How heavy must a charge −2/3 be to bind to a one-electron ion of nuclear charge 0.8?

In atomic units and in the continuum, two distinguishable particles around a fixed centre 3 have H = p₁²/2 + p₂²/(2m) − 0.8/r₁₃ − 8/(15r₂₃) + 2/(3r₁₂). Bound m*, the infimum of the masses m for which H has a level below its continuum.

Final and intermediate bounds are rounded outwards (lower ones down, upper ones up), with their coefficients rounded in the safe direction. Gaps come from the printed bounds.

1. Projection. For m ≤ 27/16 the threshold is −0.32, and states with particle 1 outside e^(−0.8r) have at least −0.08 − 32m/225 ≥ −0.32. With P the projector on that orbital, 1/r₁₂ ≥ P/√(r² + 2.17²), where r = r₂₃, by Cauchy–Schwarz and ⟨r₁₃²⟩ = 75/16 ≤ 2.17². So nothing binds unless particle 2 binds in −W, with rW = (2/3)(0.8 − u/√(1 + u²)) and u = r/2.17. W is positive only for u < 4/3.

2. Hardy. Nothing binds if r²W ≤ 1/(8m). The slope of u²/√(1 + u²) is u(u² + 2)/(1 + u²)^(3/2), which rises until u = √2 and then stays above 1. The maximum of 0.8u − u²/√(1 + u²) lies at or below u = 0.50, since 0.50·2.25/1.25^(3/2) ≥ 0.8. There it equals u²/(1 + u²)^(3/2), which increases up to √2. So it's at most 0.50²/1.25^(3/2) ≤ 0.179, and m* ≥ 1/(8·(2/3)·2.17·0.179) ≥ 0.482.

3. Bargmann. Binding needs 2m∫rW₊dr > 1. The integral is (2/3)·2.17·[0.8u − √(1 + u²)] between 0 and 4/3, or 217/375, so m* ≥ 1/(2·(217/375)) = 375/434 ≥ 0.864.

4. Glaser, Grosse, Martin and Thirring. Binding needs 6m²∫r³W₊²dr ≥ 1. Here ∫u(0.8 − u/√(1 + u²))₊²du = 0.82·(4/3)² − 0.8·((4/3)·(5/3) − ln(3)) − ln(5/3) ≤ 0.0481, so m* ≥ 1/((2/3)·2.17·√(6·0.0481)) ≥ 1.286.

5. Binding at m = 2.1. The two atoms now lie at −0.32 and −112/375, and E is the bottom of H's spectrum. Any state's mean energy bounds E from above. Put r₁₂ = x + y, r₁₃ = x + z, r₂₃ = y + z, with volume r₁₂r₁₃r₂₃ dx dy dz. For the weight exp(−αx − βy − γz), let Π = αβγ. In units of 1/Π³, the overlap (the integral of 1) is 2(α + β + γ)(αβ + αγ + βγ) − 4Π, and the integral of 1/r₁₂ is 2α²β² + (α + β + γ)Π. By parts, ψ = e^(−F) has ⟨p²⟩ = ⟨∇²F⟩/2. Between two exponentials with exponents a, b and a′, b′ at a particle, its p² gives (a + b)(a′ + b′) − (ab′ + a′b)(1 − cos θ), with θ the angle there, and the integral of 1 − cos θ₁ is 4α²(β + γ). Take ψ = φ + 2χ/3, with φ = exp(r₁₂ − 3r₁₃ − 9r₂₃) and χ = exp(r₁₂ − 7r₁₃ − 4r₂₃).
φ² has (α, β, γ) = (4, 16, 24), Π = 1536 and overlap 2·44·544 − 4·1536 = 41728. 1/r₁₂ gives 2·64² + 67584 = 75776, 1/r₁₃ gives 2·96² + 67584 = 86016 and 1/r₂₃ gives 2·384² + 67584 = 362496.
Then p₁² gives −75776 + 3·86016 = 182272 and p₂² gives −75776 + 9·362496 = 3186688. The kinetic energy is (1/2)·182272 + (5/21)·3186688 = 17847296/21 and the net attraction is −(2/3)·75776 + 0.8·86016 + (8/15)·362496 = 634880/3.
φχ has (α, β, γ) = (8, 11, 23), Π = 2024 and overlap 2·42·525 − 4·2024 = 36004. 1/r₁₂ gives 2·88² + 85008 = 100496, 1/r₁₃ gives 2·184² + 85008 = 152720 and 1/r₂₃ gives 2·253² + 85008 = 213026. The three 1 − cos θ give 8704, 15004 and 40204.
Then p₁² gives 12·36004 + 10·8704 = 519088 and p₂² gives 24·36004 + 13·15004 = 1059148. The kinetic energy is (1/2)·519088 + (5/21)·1059148 = 10746164/21 and the net attraction is −(2/3)·100496 + 0.8·152720 + (8/15)·213026 = 2531888/15.
χ² has (α, β, γ) = (12, 6, 22), Π = 1584 and overlap 2·40·468 − 4·1584 = 31104. 1/r₁₂ gives 2·72² + 63360 = 73728, 1/r₁₃ gives 2·264² + 63360 = 202752 and 1/r₂₃ gives 2·132² + 63360 = 98208.
Then p₁² gives −73728 + 7·202752 = 1345536 and p₂² gives −73728 + 4·98208 = 319104. The kinetic energy is (1/2)·1345536 + (5/21)·319104 = 5241216/7 and the net attraction is −(2/3)·73728 + 0.8·202752 + (8/15)·98208 = 165427.2.
Relative to φ², the other two have the weights (4/3)·(192/253)³ ≈ 0.5827481 and (4/9)·(32/33)³ ≈ 0.4052524. The sums are about 75314.23 for the norm, 1451507 for the kinetic energy and 377030.0 for the attraction.
Multiplying the exponents by λ gives ⟨H⟩ ≤ 19.2727λ² − 5.00609λ. At λ ≈ 0.1299, E ≤ −5.00609²/(4·19.2727) ≤ −0.32508. That is below −0.32.

Result: 1.286 ≤ m* ≤ 2.1. Relative to the mass at which the two atoms are degenerate, 9/4, the gaps are 71.9% (Hardy), 54.9% (Bargmann) and 36.2% (squared potential).

Second case. Two distinguishable particles around a fixed centre 3 have H = p₁²/2 + p₂²/(2m) − 0.8/r₁₃ − 0.6/r₂₃ + 3/(4r₁₂).

1. Projection. For m ≤ 4/3 the threshold is −0.32, and states with particle 1 outside e^(−0.8r) have at least −0.08 − 0.18m ≥ −0.32. With P the projector on that orbital, 1/r₁₂ ≥ P/√(r² + 2.17²), where r = r₂₃, by Cauchy–Schwarz and ⟨r₁₃²⟩ = 75/16 ≤ 2.17². So nothing binds unless particle 2 binds in −W, with rW = (3/4)(0.8 − u/√(1 + u²)) and u = r/2.17. W is positive only for u < 4/3.

2. Hardy. Nothing binds if r²W ≤ 1/(8m). The maximum of 0.8u − u²/√(1 + u²) lies at or below u = 0.50, since 0.50·2.25/1.25^(3/2) ≥ 0.8. There it equals u²/(1 + u²)^(3/2), which increases up to √2. So it's at most 0.50²/1.25^(3/2) ≤ 0.179, and m* ≥ 1/(8·(3/4)·2.17·0.179) ≥ 0.429.

3. Bargmann. Binding needs 2m∫rW₊dr > 1. The integral is (3/4)·2.17·[0.8u − √(1 + u²)] between 0 and 4/3, or 0.651, so m* ≥ 1/(2·0.651) = 500/651 ≥ 0.768.

4. Glaser, Grosse, Martin and Thirring. Binding needs 6m²∫r³W₊²dr ≥ 1. Here ∫u(0.8 − u/√(1 + u²))₊²du = 0.82·(4/3)² − 0.8·((4/3)·(5/3) − ln(3)) − ln(5/3) ≤ 0.0481, so m* ≥ 1/((3/4)·2.17·√(6·0.0481)) ≥ 1.143.

5. Binding at m = 1.8. The two atoms now lie at −0.32 and −0.324, and E is the bottom of H's spectrum. Take ψ = φ + χ/2, with φ = exp(2r₁₂ − 6r₁₃ − 6r₂₃) and χ = exp(−r₁₃ − 8r₂₃).
φ² has (α, β, γ) = (8, 8, 24), Π = 1536 and overlap 2·40·448 − 4·1536 = 29696. 1/r₁₂ gives 2·64² + 61440 = 69632, 1/r₁₃ gives 2·192² + 61440 = 135168 and 1/r₂₃ gives 2·192² + 61440 = 135168.
Then p₁² gives −2·69632 + 6·135168 = 671744 and p₂² gives −2·69632 + 6·135168 = 671744. The kinetic energy is (1/2)·671744 + (5/18)·671744 = 4702208/9 and the net attraction is −(3/4)·69632 + 0.8·135168 + 0.6·135168 = 137011.2.
φχ has (α, β, γ) = (5, 12, 21), Π = 1260 and overlap 2·38·417 − 4·1260 = 26652. 1/r₁₂ gives 2·60² + 47880 = 55080, 1/r₁₃ gives 2·105² + 47880 = 69930 and 1/r₂₃ gives 2·252² + 47880 = 174888. The three 1 − cos θ give 3300, 14976 and 29988.
Then p₁² gives 4·26652 + 2·3300 = 113208 and p₂² gives 32·26652 + 16·14976 = 1092480. The kinetic energy is (1/2)·113208 + (5/18)·1092480 = 1080212/3 and the net attraction is −(3/4)·55080 + 0.8·69930 + 0.6·174888 = 119566.8.
χ² has (α, β, γ) = (2, 16, 18), Π = 576 and overlap 2·36·356 − 4·576 = 23328. 1/r₁₂ gives 2·32² + 20736 = 22784, 1/r₁₃ gives 2·36² + 20736 = 23328 and 1/r₂₃ gives 2·288² + 20736 = 186624.
Then p₁² gives 23328 and p₂² gives 8·186624 = 1492992. The kinetic energy is (1/2)·23328 + (5/18)·1492992 = 426384 and the net attraction is −(3/4)·22784 + 0.8·23328 + 0.6·186624 = 113548.8.
Relative to φ², the other two have the weights (128/105)³ ≈ 1.811599 and (1/4)·(8/3)³ = 128/27. The sums are about 188571 for the norm, 3196150 for the kinetic energy and 891924 for the attraction.
Multiplying the exponents by λ gives ⟨H⟩ ≤ 16.9494λ² − 4.72991λ. At λ ≈ 0.1395, E ≤ −4.72991²/(4·16.9494) ≤ −0.32998. That is below −0.324.

Result: 1.143 ≤ m* ≤ 1.8. Relative to the mass at which the two atoms are degenerate, 16/9, the gaps are 77.1% (Hardy), 58.05% (Bargmann) and 37.0% (squared potential).